12 repelling beads joined by 13 springs

Classical beads a to l move in three dimensions. Each of the springs ab, bc, bl, cd, ce, cf, de, fg, fj, fk, gh, gi, jk has the energy r²/2, and each of the 66 pairs of beads adds 1/r, r being their distance. Springs can cross. Enclose the lowest energy E₀.

Bounds are rounded outwards (lower ones down, upper ones up), the best c down, and energies in other dimensions up. Unless stated otherwise, gaps come from the printed bounds, and shares of the gap are rounded so that they add up.

For any w > 0, 1/r ≥ m(w) − wr²/2 with m = (3/2)w^(1/3), and equality at w = 1/r³. Giving each pair a weight w leaves Σ m(w) plus a quadratic form in the positions, with the matrix Ω = L − L(w), where L is the springs' graph Laplacian and L(w) that of the weights. So Ω ⪰ 0 proves E₀ ≥ Σ m(w).

Equal weights. The degrees are 1, 3, 4, 2, 2, 4, 3, 1, 1, 2, 2, 1, and det(λ − L) = λ(λ − 1)²(λ − 3)³(λ² − 6λ + 1)(λ² − 4λ + 2)(λ² − 5λ + 2). Its lowest nonzero root, 0.17157, must cover the eigenvalue 12w of L(w), so w = 0.01429 (rounded down) and E₀ ≥ 24.02.

Paths. There are 13, 16, 21, 12, 4 pairs at graph distances D = 1, 2, 3, 4, 5. Try w = c/D³. By Cauchy–Schwarz a pair's r² is at most D times the sum of r² along a shortest path, so it loads each spring there by c/D², shared equally among such paths. The loads, divided by c, are
cf: 1 + 6/4 + 13/9 + 12/16 + 4/25 = 4.8544
bc fg: 1 + 5/4 + 9/9 + 8/16 + 4/25 = 3.91
cd ce fj fk: 1 + 2/4 + 5/9 + 2/16 = 2.1806
ab bl gh gi: 1 + 2/4 + 3/9 + 3/16 + 2/25 = 2.1008
de jk: 1
Loads up to 1 keep Ω ⪰ 0, so c ≈ 0.2060. The unrounded c gives m ≈ 0.8859, 0.4429, 0.2953, 0.2215, 0.1772 and E₀ ≥ 28.17. Testing Ω directly allows c = 0.3148, for 32.44.

Free weights. E is convex in the Gram matrix of the beads, so its minimum in 11 dimensions is easy to find, and its unrounded distances give the best w, here rounded down.
pairs | D | r | w | m | r in 3D
ab bl gh gi | 1 | 1.265 | 0.493 | 1.1850 | 1.26–1.27
bc fg | 1 | 1.793 | 0.173 | 0.8358 | 1.80
cd ce fj fk | 1 | 1.218 | 0.552 | 1.2305 | 1.21–1.22
cf | 1 | 2.033 | 0.119 | 0.7378 | 2.04
de jk | 1 | 0.969 | 1.09 | 1.5437 | 0.97
ac cl fh fi | 2 | 2.843 | 0.0435 | 0.5275 | 2.85
al hi | 2 | 1.756 | 0.184 | 0.8532 | 1.75
bd be gj gk | 2 | 2.381 | 0.0741 | 0.6300 | 2.37–2.38
bf cg | 2 | 3.548 | 0.0223 | 0.4222 | 3.56
cj ck df ef | 2 | 2.810 | 0.045 | 0.5335 | 2.81–2.82
ad ae dl el hj hk ij ik | 3 | 3.309 | 0.0275 | 0.4528 | 3.17–3.45
af ch ci fl | 3 | 4.495 | 0.011 | 0.3336 | 4.50–4.52
bg | 3 | 5.032 | 0.00784 | 0.2980 | 5.10
bj bk dg eg | 3 | 4.135 | 0.0141 | 0.3624 | 3.97–4.22
dj dk ej ek | 3 | 3.576 | 0.0218 | 0.4190 | 3.35–3.83
ag bh bi gl | 4 | 5.930 | 0.00479 | 0.2529 | 5.85–6.19
aj ak dh di eh ei jl kl | 4 | 5.013 | 0.00793 | 0.2991 | 4.71–5.29
ah ai hl il | 5 | 6.794 | 0.00318 | 0.2206 | 6.40–7.27
Ω has the diagonal 0.186, 1.625, 2.383, 0.11, 0.11, 2.383, 1.625, 0.186, 0.186, 0.11, 0.11, 0.186, and exact elimination finds only the positive pivots 0.186, 0.247, 0.335, 0.01, 0.01, 0.252, 0.286, 0.001, 0.0008, 0.01, 0.0005. So E₀ ≥ 37.140. Weights of 14 digits (0.03 s) give 37.171, and with the best of 150 descents in 3D,
37.171 ≤ E₀ ≤ 37.191.

Relative to the upper bound, the gap is 35% with equal weights, 24% with paths, 13% with the best c and 0.054% with free weights. The relaxed optimum spans 7 dimensions (numerically), with Σx² = 64.4, 7.28, 6.18, 1.54, 1.54, 0.469, 0.469 along its principal axes. The trial has Σx² = 66.0, 8.94, 7.61. Of the gap, from unrounded values, 0.2% is the quadratic form Ω, and the tangents lose 99.8%, led by the rows of ad (29.0%), aj (23.3%) and dj (21.8%). The best energies found in 1D (43.026) and in 2D (37.436) obey the same bound.